Excited levels of the cut-off Coulomb potential, bounded by tangent power laws

In the continuum in three dimensions, H = −½∇² + V(r) in atomic units, with V(r) = −1/(r + 5). A level (n,ℓ) has n radial nodes and angular momentum ℓ. Bound (0,5), (1,4), (2,2), (3,1), (0,6), (4,0), (2,8), (0,12) and (0,20), with errors relative to each level's binding energy.

Bounds are rounded outwards (lower ones down, upper ones up). Errors and gaps come from the printed numbers.

Here V′ = 1/(5 + r)² is positive, and V″ = −2/(5 + r)³. If V is a convex function of h(r), each tangent c + a h lies below V and bounds every level from below, by min–max. Concavity gives upper bounds. Any contact radius t is valid. The tables round the best t, and give the tangent's a and c, the level in the potential a h, and the bound that results. Errors are measured from the middle of the node count's intervals, in the last table.

For h = −1/r, rV″ + 2V′ = 10/(5 + r)³ is positive, so V is convex in h. Then a = t²/(5 + t)² and c = −5/(5 + t)². The Coulomb levels give E ≥ c − 0.5a²/N², with N = n + ℓ + 1. This is best where t³V′ = t³/(5 + t)² equals N².
level | N | t | a | c | level of a h | lower | error
(0,5) | 6 | 45 | 0.8100 | −0.002000 | −0.009113 | −0.01112 | 1.5%
(1,4) | 6 | 45 | 0.8100 | −0.002000 | −0.009113 | −0.01112 | 4.8%
(2,2) | 5 | 33 | 0.754155 | −0.00346 | −0.01137 | −0.0149 | 14%
(3,1) | 5 | 33 | 0.754155 | −0.00346 | −0.01137 | −0.0149 | 23%
(0,6) | 7 | 58 | 0.847569 | −0.0012598 | −0.0073303 | −0.008591 | 0.99%
(4,0) | 5 | 33 | 0.754155 | −0.00346 | −0.01137 | −0.0149 | 36%
(2,8) | 11 | 130 | 0.92730 | −0.0002743 | −0.0035532 | −0.003828 | 1.9%
(0,12) | 13 | 179 | 0.946391 | −0.00014768 | −0.00264987 | −0.0027976 | 0.20%
(0,20) | 21 | 450 | 0.97814274 | −0.000024152 | −0.001084766 | −0.00110892 | 0.052%

For h = r², rV″ − V′ = −(5 + 3r)/(5 + r)³ is negative, so V is concave in h. Then a = 0.5/(t(5 + t)²) and c = −0.5(10 + 3t)/(5 + t)². The oscillator gives E ≤ c + M√(0.5a), with M = 4n + 2ℓ + 3. This is best where t³V′ = t³/(5 + t)² equals 0.25M².
level | M | t | a | c | level of a h | upper | error
(0,5) | 13 | 51 | 3.126×10⁻⁶ | −0.02599 | 0.01625 | −0.0097 | 12%
(1,4) | 15 | 65 | 1.570×10⁻⁶ | −0.02092 | 0.01329 | −0.0076 | 28%
(2,2) | 15 | 65 | 1.570×10⁻⁶ | −0.02092 | 0.01329 | −0.0076 | 42%
(3,1) | 17 | 81 | 8.346×10⁻⁷ | −0.01710 | 0.01098 | −0.0061 | 50%
(0,6) | 15 | 65 | 1.56986×10⁻⁶ | −0.020918 | 0.013289 | −0.00762 | 10%
(4,0) | 19 | 100 | 4.535×10⁻⁷ | −0.01406 | 0.00905 | −0.0050 | 54%
(2,8) | 27 | 192 | 6.7102×10⁻⁸ | −0.007550 | 0.004946 | −0.00260 | 31%
(0,12) | 27 | 192 | 6.7102×10⁻⁸ | −0.007550 | 0.004946 | −0.00260 | 6.9%
(0,20) | 43 | 470 | 4.7150×10⁻⁹ | −0.00314681 | 0.00208783 | −0.001058 | 4.5%

For h = r, V″ = −2/(5 + r)³ is negative, so V is concave in h. Then a = 1/(5 + t)² and c = −(5 + 2t)/(5 + t)². By scaling, E ≤ c + 0.5ε(2a)^(2/3), where ε is a node-count bound for −∇² + r.
level | ε | t | a | c | level of a h | upper | error
(0,5) | 6.4931 | 49 | 0.000342936 | −0.035322 | 0.025249 | −0.01007 | 8.1%
(1,4) | 6.9993 | 60 | 0.0002367 | −0.02959 | 0.02126 | −0.0083 | 22%
(2,2) | 6.8689 | 57 | 0.00026015 | −0.03096 | 0.02222 | −0.0087 | 33%
(3,1) | 7.4057 | 69 | 0.0001826 | −0.02611 | 0.01892 | −0.0071 | 41%
(0,6) | 7.156 | 63 | 0.000216263 | −0.028330 | 0.020464 | −0.00786 | 7.6%
(4,0) | 7.9442 | 83 | 0.0001291 | −0.02208 | 0.01611 | −0.0059 | 46%
(2,8) | 10.383 | 175 | 0.000030864 | −0.010957 | 0.008109 | −0.00284 | 24%
(0,12) | 10.645 | 188 | 0.000026846 | −0.010228 | 0.007575 | −0.00265 | 5.1%
(0,20) | 14.553 | 470 | 4.4321×10⁻⁶ | −0.0041884 | 0.0031166 | −0.001071 | 3.4%

A validated node count gives the true levels. They are shown with the gap between the best bounds above, the uncertified mean radius, and the local power 1 + rV″/V′ there:
level | E between | envelope gap | ⟨r⟩ | power
(0,5) | −0.010961 and −0.010960 | 9.6% | 48.5 | −0.81
(1,4) | −0.010611 and −0.010610 | 27% | 55.8 | −0.84
(2,2) | −0.013060 and −0.013059 | 47% | 49.6 | −0.82
(3,1) | −0.012088 and −0.012087 | 65% | 56.3 | −0.84
(0,6) | −0.0085067 and −0.0085066 | 8.6% | 62.2 | −0.85
(4,0) | −0.010930 and −0.010929 | 82% | 64.0 | −0.86
(2,8) | −0.0037562 and −0.0037561 | 26% | 159 | −0.94
(0,12) | −0.00279190 and −0.00279189 | 5.3% | 186 | −0.95
(0,20) | −0.001108341 and −0.001108340 | 3.4% | 462 | −0.98

Of the eight steps between these levels in order of energy, the envelopes prove (0,6) < (2,8), (2,8) < (0,12) and (0,12) < (0,20). Convexity in −1/r itself (Baumgartner–Grosse–Martin) puts (1,4) above (0,5), (3,1) above (2,2) and (4,0) above (3,1), in fact by 0.00035, 0.00097 and 0.0012. Concavity in r² puts (2,2) below (1,4) and (1,4) below (0,6), in fact by 0.0024 and 0.0021.